Bose–Hubbard model on the Shastry–Sutherland lattice at filling 1/2

Each site of the infinite Shastry–Sutherland lattice (a square lattice with orthogonal diagonals in every second square) holds any number of bosons, n = b†b. A site has 4 square bonds and 1 diagonal bond.
H = −Σ_square K_ij − Σ_diagonal K_ij + Σ u_i, with K_ij = b_i†b_j + h.c. and u = 15n(n − 1).
Bound e, the lowest energy per site at mean density ⟨n⟩ = 1/2.

Bounds and percentage ranges are rounded outwards (lower ends down, upper ends up). Gaps and other percentages come from the printed numbers.

Anderson's bound writes H as a sum of overlapping cluster Hamiltonians h, each at least its lowest level. Single bonds need no chemical potential here. Each h conserves N = Σ n, so small N can be diagonalized (levels at or near the minimum are rounded down, to certified floors). For the tail of large N, h is bounded by a sum of one-site floors, since ±K_ij ≤ n_i + n_j.
A square bond has h = −K₁₂ + 0.2(u₁ + u₂). On |1, 1⟩, |2, 0⟩ (symmetrized) it is [0, −2; −2, 6]. For N = 0…2 the lowest levels are 0, −1.0001, −0.606. For whole n the floor is 3n² − 4n ≥ 5n − 6 on each end, so h ≥ 5N − 12, which is at least 3 from N = 3 on.
A diagonal bond has the same h as a square bond.
So e ≥ 2 × (−1.0001) + 1/2 × (−1.0001) ≥ −2.501.

For the star of bonds around a site, let h be 0.52u + 0.63n at the centre, plus the mean of 0.38u + 0.73n − 2K over its 4 square neighbours, plus 0.1u + 0.18n − 0.5K for its diagonal neighbour. For N = 0…6 the lowest levels are 0, −0.734, −0.959, −0.9683, −0.794, −0.402, 0.512. For whole n the floor is 7.8n² − 9.67n ≥ 2.5n − 4.37 on the centre, 1.425n² − 1.7425n ≥ 2.5n − 2.8175 on each of 4 tips and 1.5n² − 1.82n ≥ 2.5n − 2.82 on one tip, so h ≥ 2.5N − 18.46, which is at least −0.96 from N = 7 on. The stars add up to H with u replaced by u + 1.54n, so e ≥ −0.77 − 0.9683 ≥ −1.739.

Trial states bound e from above. The best Gutzwiller product of one-site states that was found has probabilities P(0), P(1), … ≈ 0.507, 0.486, 0.007, <0.001, … with |⟨b⟩| = 0.58. From its unrounded amplitudes, on-site energy 0.2163 and hopping −1.6837 give e ≤ −1.467. Products of clusters of 2 sites, holding all the diagonal bonds, give −1.482. Those of 3 sites, holding 1/3 of the square bonds and 2/3 of the diagonal bonds, give −1.501. Those of 4 sites, holding 1/2 of the square bonds and 1/2 of the diagonal bonds, give −1.512.

In the table, a cluster's bonds first have equal weights within a class, each with its share of its ends. Then each u, n and bond gets its own weight. The chemical potential is optimized for every entry. Sectors up to the listed N (lower for a row's smaller clusters) are certified one by one, on symmetric states, which hold the lowest level by Perron–Frobenius. A double star is a bond and every bond that touches it. A star's rim is the bonds among its tips. Reweighting the double stars stalled short of its optimum. Gaps from the reweighted bounds to −1.512 are relative to T = 1.72, the size of the hopping energy in the cluster product.
clusters | sites | N ≤ | states in the largest sector | e ≥ (equal) | e ≥ (reweighted) | gap | seconds
bonds | 2, 2 | 24 | 13 | −2.501 | −2.501 | 58% | 0.1
triangles | 3 | 5 | 12 | −1.906 | −1.906 | 23% | 0.06
4-rings + diagonal bonds | 4, 2 | 6 | 16 | −2.053 | −2.030 | 30% | 0.07
two triangles on one bond | 4 | 6 | 30 | −1.899 | −1.899 | 23% | 0.08
stars | 6 | 9 | 233 | −1.739 | −1.739 | 13% | 0.2
stars with their rims | 6 | 9 | 728 | −1.781 | −1.738 | 13% | 0.6
double stars | 9, 8 | 13 | 37359 | −1.688 | −1.671 | 9.2% | 28

Once averaged over the lattice's symmetries, a state has the same ⟨n⟩, ⟨u⟩ and ⟨K⟩ throughout each class, and reweighting exploits that. The optimum of the equally weighted double stars has these uncertified averages (leaving out a cluster whose bonds' weights are nearly 0, where any missing share lies):
part | averages | its share of the class's u or K when reweighting stalled
α: 1 site of degree 5 | ⟨n⟩ = 0.50, ⟨u⟩ = 0.199 | 0.26
β: 1 site of degree 5 | ⟨n⟩ = 0.50, ⟨u⟩ = 0.199 | 0.35
γ: 3 sites of degree 1 | ⟨n⟩ = 0.49, ⟨u⟩ = 0.179 | 0.18
δ: 1 site of degree 2 | ⟨n⟩ = 0.49, ⟨u⟩ = 0.187 | 0.09
ε: 2 sites of degree 1 | ⟨n⟩ = 0.49, ⟨u⟩ = 0.178 | 0.08
ζ: 1 site of degree 1 | ⟨n⟩ = 0.50, ⟨u⟩ = 0.180 | 0.03
1 square bond α–β | ⟨K⟩ = 0.67 | 0.25
3 square bonds β–γ | ⟨K⟩ = 0.76 | 0.44
1 diagonal bond β–δ | ⟨K⟩ = 0.76 | 0.63
1 square bond α–δ | ⟨K⟩ = 0.73 | 0.09
2 square bonds α–ε | ⟨K⟩ = 0.76 | 0.21
1 diagonal bond α–ζ | ⟨K⟩ = 0.78 | 0.36
When reweighting stalled, ⟨u⟩ = 0.193 to 0.194 on sites, ⟨K⟩ = 0.74 to 0.75 on square bonds and ⟨K⟩ = 0.75 on diagonal bonds. Leaving the weights of n, of u or of the bonds unoptimized gives −1.678, −1.681 or −1.688. With all weights free, also making equivalent sites agree on every P(n) up to n = 4 adds nothing visible. Thus −1.671 ≤ e ≤ −1.512, and the Gutzwiller bound is too high by 2.6% to 12% of T.

With the hopping scaled by s, using reweighted stars with their rims:
s | e ≥ | Gutzwiller e ≤ | its largest |⟨b⟩|
1/4 | −0.393 | −0.325 | 0.52
1/2 | −0.816 | −0.678 | 0.54
3/4 | −1.266 | −1.059 | 0.56
5/4 | −2.231 | −1.900 | 0.60
3/2 | −2.740 | −2.357 | 0.61
2 | −3.799 | −3.328 | 0.63
As e is concave in s, the true hopping energy at s = 1 is at least (−3.799 + 1.512)/1 = −2.287 and at most (−1.512 + 0.393)/0.75 = −1.492.